Two qubits with XY exchange, and two modes with transverse and anisotropic coupling

With Pauli matrices X, Y, Z and untruncated oscillators a and b, in units of a's quantum,
H = 0.5(Z₁ + Z₂) + X₁X₂ + Y₁Y₂ + a†a + 0.5b†b + 0.6(X₁ + X₂)(a + a†) + [(0.4X₂ − 0.2iY₂)b† + h.c.].
Bound the ground energy E from below, by sums of squares and by constraints on the ground state's moments.

Bounds are rounded outwards (lower ones down, upper ones up). Gaps and percentages come from the printed numbers, unless stated otherwise.

H is real and commutes with Z₁Z₂(−1)^(a†a + b†b). A Ritz state with up to 10 quanta gives E ≤ −2.13751435, which is S ≈ 0.138 below the uncoupled level at −2.000. Dropping the squares A†A with A = 0.6(X₁ + X₂) + a and 0.5A†A with A = 0.8X₂ − 0.4iY₂ + b leaves −1.12 + 0.5Z₁ + 0.18Z₂ + 0.28X₁X₂ + Y₁Y₂, so E ≥ −2.4394, a gap of 2.2 S.

Any other squares A†A may be dropped too, if what remains acts on the qubits alone. Letting A combine a, a†, b, b† and qubit operators of the same symmetry gives −2.2008, closing 79% of that gap. Further terms in A, the best pair first, with the runners-up in brackets:
Z₂b and Z₂b†: −2.1598, 93% closed (in their place, the pair with X₁X₂a would reach about −2.1632 and that with Z₁Z₂a −2.1635).
X₁X₂a and X₁X₂a†: −2.1413, 99% closed (in their place, the pair with Z₁Z₂a would reach about −2.1419 and that with Y₁Y₂a −2.1443).
iY₁X₂b and iY₁X₂b†: −2.1396, 99% closed (in their place, the pair with Y₁Y₂b would reach about −2.1397 and that with Z₁b −2.1397).

Pruned and rounded, such a certificate is H = R + Σ Qᵢⱼvᵢ†vⱼ, with Q positive semidefinite and given by its lower triangle:
v = (X₁, iY₁, X₂, iY₂, a, a†, Z₂b, Z₂b†),
Q = [0.525; −0.25, 0.482; 0.5, −0.223, 0.512; −0.24, 0.5, −0.25, 0.567; 0.558, −0.073, 0.545, −0.092, 0.978; 0.042, −0.073, 0.055, −0.092, 0, 0.022; −0.038, 0.134, −0.144, 0.265, 0.009, −0.076, 0.419; 0.038, 0.134, 0.056, 0.135, 0.076, −0.009, 0, 0.081].
Expanding reproduces H's terms with oscillators, for example:
X₁a: 0.558 + 0.042 = 0.6
X₂a: 0.545 + 0.055 = 0.6
X₂b: 0.265 + 0.135 = 0.4
iY₂b: 0.144 + 0.056 = 0.2
a†a: 0.978 + 0.022 = 1
b†b: 0.419 + 0.081 = 0.5
iY₁a: 0.073 − 0.073 = 0
iY₂a: 0.092 − 0.092 = 0
X₁Z₂b: −0.038 + 0.038 = 0
iY₁Z₂b: −0.134 + 0.134 = 0
What remains is R = −2.189, so E ≥ −2.189. This short version closes 83% of the first gap.

Allowing every A that is linear in the oscillators is the same as minimizing ⟨H⟩ over moments of degree 2 with all ⟨A†A⟩ ≥ 0, and gives −2.13835. An eigenstate also has ⟨[H, O]⟩ = 0, which that optimum violates. Of the most violated cases, these four gain most, with shares from unrounded bounds:
[H, X₂b] = −0.4 − 0.2Z₂ − 0.5X₂b + iY₂b − 2iY₁Z₂b + 0.4(Z₂b² − Z₂b†b) has the mean 0.0058. Imposed alone, it closes 1.8% of what is left.
[H, X₁b] = −0.4X₁X₂ + 0.2iX₁Y₂ − 0.5X₁b + iY₁b − 2iZ₁Y₂b has the mean −0.0054. Imposed alone, it closes 1.7% of what is left.
[H, Z₁X₂a] = −0.6Z₁ − 0.6iY₁X₂ − 2iY₁a − Z₁X₂a + iZ₁Y₂a − 1.2i(Y₁X₂a² + Y₁X₂a†a) + 0.4(Z₁Z₂ab − Z₁Z₂b†a) has the mean 0.0064. Imposed alone, it closes 1.4% of what is left.
[H, X₁Z₂a] = −0.6Z₂ − 0.6iX₁Y₂ − 2iY₂a − X₁Z₂a + iY₁Z₂a − 1.2i(X₁Y₂a² + X₁Y₂a†a) − 0.4(X₁X₂ab − X₁X₂b†a) − 0.8i(X₁Y₂ab + X₁Y₂b†a) has the mean −0.0057. Imposed alone, it closes under 1% of what is left.
A ground state has ⟨O†[H, O]⟩ ≥ 0 as well, since O cannot lower its energy. The cases that limit the fourth moments are
O = a²: ⟨1.2(X₁a†²a + X₂a†²a) + 2a†²a²⟩ ≤ 0.
O = ab: ⟨0.4X₂a†b†a − 0.2iY₂a†b†a + 0.6(X₁a†b†b + X₂a†b†b) + 1.5a†b†ab⟩ ≤ 0.
O = b²: ⟨0.8X₂b†²b − 0.4iY₂b†²b + b†²b²⟩ ≤ 0.

In the table O runs over the products whose commutator fits the degree, and ⟨Oᵢ†[H, Oⱼ]⟩ is a positive matrix.
constraints | moments | lower bound | gap/S | time
degree 2: squares | 65 | −2.13835 | 0.0061 | 20 ms
and [H, O] | 65 | −2.13799 | 0.0034 | 20 ms
and O†[H, O] | 65 | −2.13799 | 0.0034 | 50 ms
degree 4: squares alone | 291 | −2.13835 | 0.0061 | 0.2 s
and O†[H, O] for O = a², ab, b² | 291 | −2.137531 | 1.2e-4 | 0.2 s
and [H, O] | 291 | −2.137525 | 7.7e-5 | 0.2 s
and O†[H, O] | 291 | −2.13751438 | 2.2e-7 | 0.9 s
Squares of degree 4 alone gain nothing, as their quartic terms cannot cancel. The solver's residuals are bounded with the ground state's ‖aᵏψ‖ ≤ 1.2ᵏ and ‖bᵏψ‖ ≤ 1.2ᵏ, which follow from taking those powers for O. Maximizing ⟨H⟩ under the last row's constraints gives E ≤ −2.1375138 with no trial state.

With ⟨H⟩ held below the Ritz bound, the sixth row encloses these moments of the equal mixture of ground states:
moment | first row's optimum (uncertified) | proved
⟨Z₁⟩ | −0.163 | [−0.1622, −0.1621]
⟨Z₂⟩ | −0.014 | [−0.0132, −0.0130]
⟨X₁X₂⟩ | −0.918 | [−0.9192, −0.9190]
⟨Y₁Y₂⟩ | −0.877 | [−0.8797, −0.8795]
⟨X₁a⟩ | −0.008 | [−0.0064, −0.0062]
⟨X₂a⟩ | −0.023 | [−0.0224, −0.0223]
⟨X₂b⟩ | −0.279 | [−0.2727, −0.2725]
⟨iY₂b⟩ | −0.155 | [−0.1563, −0.1562]
⟨a²⟩ | 0.018 | [0.0171, 0.0173]